A particle in a polyiamond of 22 triangles

·· ·· ·· ·· ·· ·· ▲A ·· ··
·· ·· ·· ▲B ▼C ▲D ▼E ▲F ▼G
·· ▼H ▲I ▼J ▲K ▼L ▲M ▼N ▲O
▼P ▲Q ▼R ▲S ▼T ▲U ▼V ·· ··

These equilateral triangles of side 1 are joined along their common edges. Bound the lowest eigenvalue λ₁ of the continuum −∇² with hard walls. Which corners limit the accuracy?

Bounds are rounded outwards (lower ones down, upper ones up), and the tabulated levels μ are rounded down. Gaps come from the printed bounds.

The area is 11√3/2, so Faber–Krahn gives λ₁ ≥ 1.907. Along the three lattice directions, chord lengths ℓ are at most (4, 4, 3) in K, L and T; (4, 3, 3) in D, E, J, M, N, U and V; (3, 3, 3) in B, C and F. Each chord costs at least π²/ℓ², |∇ψ|² is 2/3 of the three squared derivatives' sum, and no triangle, listed or not, has a smaller Σ1/ℓ² than the first, so λ₁ ≥ (2π²/3)(1/16 + 1/16 + 1/9) ≥ 1.553.

Crouzeix–Raviart functions are linear on each triangle and match only at edge midpoints. Their lowest level μ obeys μu = 16u − 4s, where s sums u over the other edges of an edge's two triangles. By Collatz–Wielandt, the largest s/u for any positive u on the 25 inner edges bounds μ from below:

edge | u | s | s/u ≤
AE | 36 | 68 + 56 = 124 | 3.445
BC | 30 | 49 + 54 = 103 | 3.434
BJ | 49 | 30 + 58 + 81 = 169 | 3.449
CD | 54 | 30 + 68 + 89 = 187 | 3.463
DE | 68 | 36 + 54 + 89 + 56 = 235 | 3.456
DL | 89 | 54 + 68 + 97 + 89 = 308 | 3.461
EF | 56 | 36 + 68 + 33 + 56 = 193 | 3.447
FG | 33 | 56 + 56 = 112 | 3.394
FN | 56 | 56 + 33 + 68 + 36 = 193 | 3.447
HI | 29 | 58 + 42 = 100 | 3.449
IJ | 58 | 49 + 29 + 42 + 81 = 201 | 3.466
IR | 42 | 29 + 58 + 24 + 32 = 143 | 3.405
JK | 81 | 49 + 58 + 97 + 77 = 281 | 3.470
KL | 97 | 89 + 81 + 77 + 89 = 336 | 3.464
KT | 77 | 81 + 97 + 44 + 43 = 265 | 3.442
LM | 89 | 89 + 97 + 68 + 54 = 308 | 3.461
MN | 68 | 56 + 89 + 54 + 36 = 235 | 3.456
MV | 54 | 89 + 68 + 28 = 185 | 3.426
NO | 36 | 56 + 68 = 124 | 3.445
PQ | 7 | 24 | 3.429
QR | 24 | 42 + 7 + 32 = 81 | 3.375
RS | 32 | 42 + 24 + 44 = 110 | 3.438
ST | 44 | 77 + 32 + 43 = 152 | 3.455
TU | 43 | 77 + 44 + 28 = 149 | 3.466
UV | 28 | 54 + 43 = 97 | 3.465

So μ ≥ 16 − 4×281/81 = 172/81, from JK. Liu's bound 1/λ₁ ≤ 1/μ + (0.1893h)² allows for what such functions miss on triangles of side h. With h = 1 it gives λ₁ ≥ 1.973. From above, take a continuous piecewise linear ψ with these values on the lattice with h = 1/2, where dots lie on the wall:

                             ·
                           ·   ·
                 ·   ·   ·   4   ·   ·   ·
               ·   7  10  11   8   3   ·
     ·   ·   ·  10  16  18  14   8   ·
       ·   3  10  17  20  17  10   4   ·
 ·   ·   ·   7  13  17  16  10   ·   ·   ·
   ·   1   3   6   9  10   7   ·
     ·   ·   ·   ·   ·   ·   ·

With Σψ² = 3641 and Σψψ′ = 9197 over neighbouring pairs, λ₁ ≤ 32(10923 − 9197)/(10923 + 9197) ≤ 2.746. On finer meshes, the same two methods give:

h | edges | μ | lower | upper | gap/upper | time
1/2 | 116 | 2.425 | 2.373 | 2.737 | 13% | 10 ms
1/4 | 496 | 2.504 | 2.490 | 2.603 | 4.3% | 20 ms
1/8 | 2048 | 2.5307 | 2.527 | 2.563 | 1.4% | 50 ms
1/16 | 8320 | 2.539 | 2.538 | 2.551 | 0.51% | 0.5 s (also bounding λ₂ to λ₅)

The finest mesh also proves λ₂ ≥ ρ = 4.99. For a normalized trial state u of energy Λ < ρ and a field σ with div σ = −Λu, let η² = ∫|σ − ∇u|². Lehmann–Goerisch gives 1/λ₁ ≤ 1/Λ + ρη²/(Λ²(ρ − Λ)).

degree | triangles | η² | lower | upper Λ | gap/upper | time
2 | 88 | 0.019 | 2.520 | 2.559 | 1.5% | 10 ms
4 | 88 | 0.00361 | 2.5396 | 2.54705 | 0.29% | 10 ms
2 | 200, graded | 0.00347 | 2.5409 | 2.5480 | 0.28% | 10 ms
4 | 312, graded | 1.9×10⁻⁵ | 2.544713 | 2.544752 | 0.0015% | 40 ms

At a corner of angle θ, ψ grows as r to the power 180°/θ. With degree 4 and no grading, the small triangles that touch singular corners hold these shares of η²:

corner shared by | angle | exponent | share
HIPQR | 300° | 3/5 | 28.0%
ACDE | 240° | 3/4 | 19.2%
MNOV | 240° | 3/4 | 19.0%
BHIJ | 240° | 3/4 | 17.2%
AEFG | 240° | 3/4 | 8.0%
FGNO | 240° | 3/4 | 8.0%
BC | 120° | 3/2 | 0.2%
UV | 120° | 3/2 | 0.2%
PQ | 120° | 3/2 | <0.1%

The rest of the mesh holds 0.2%.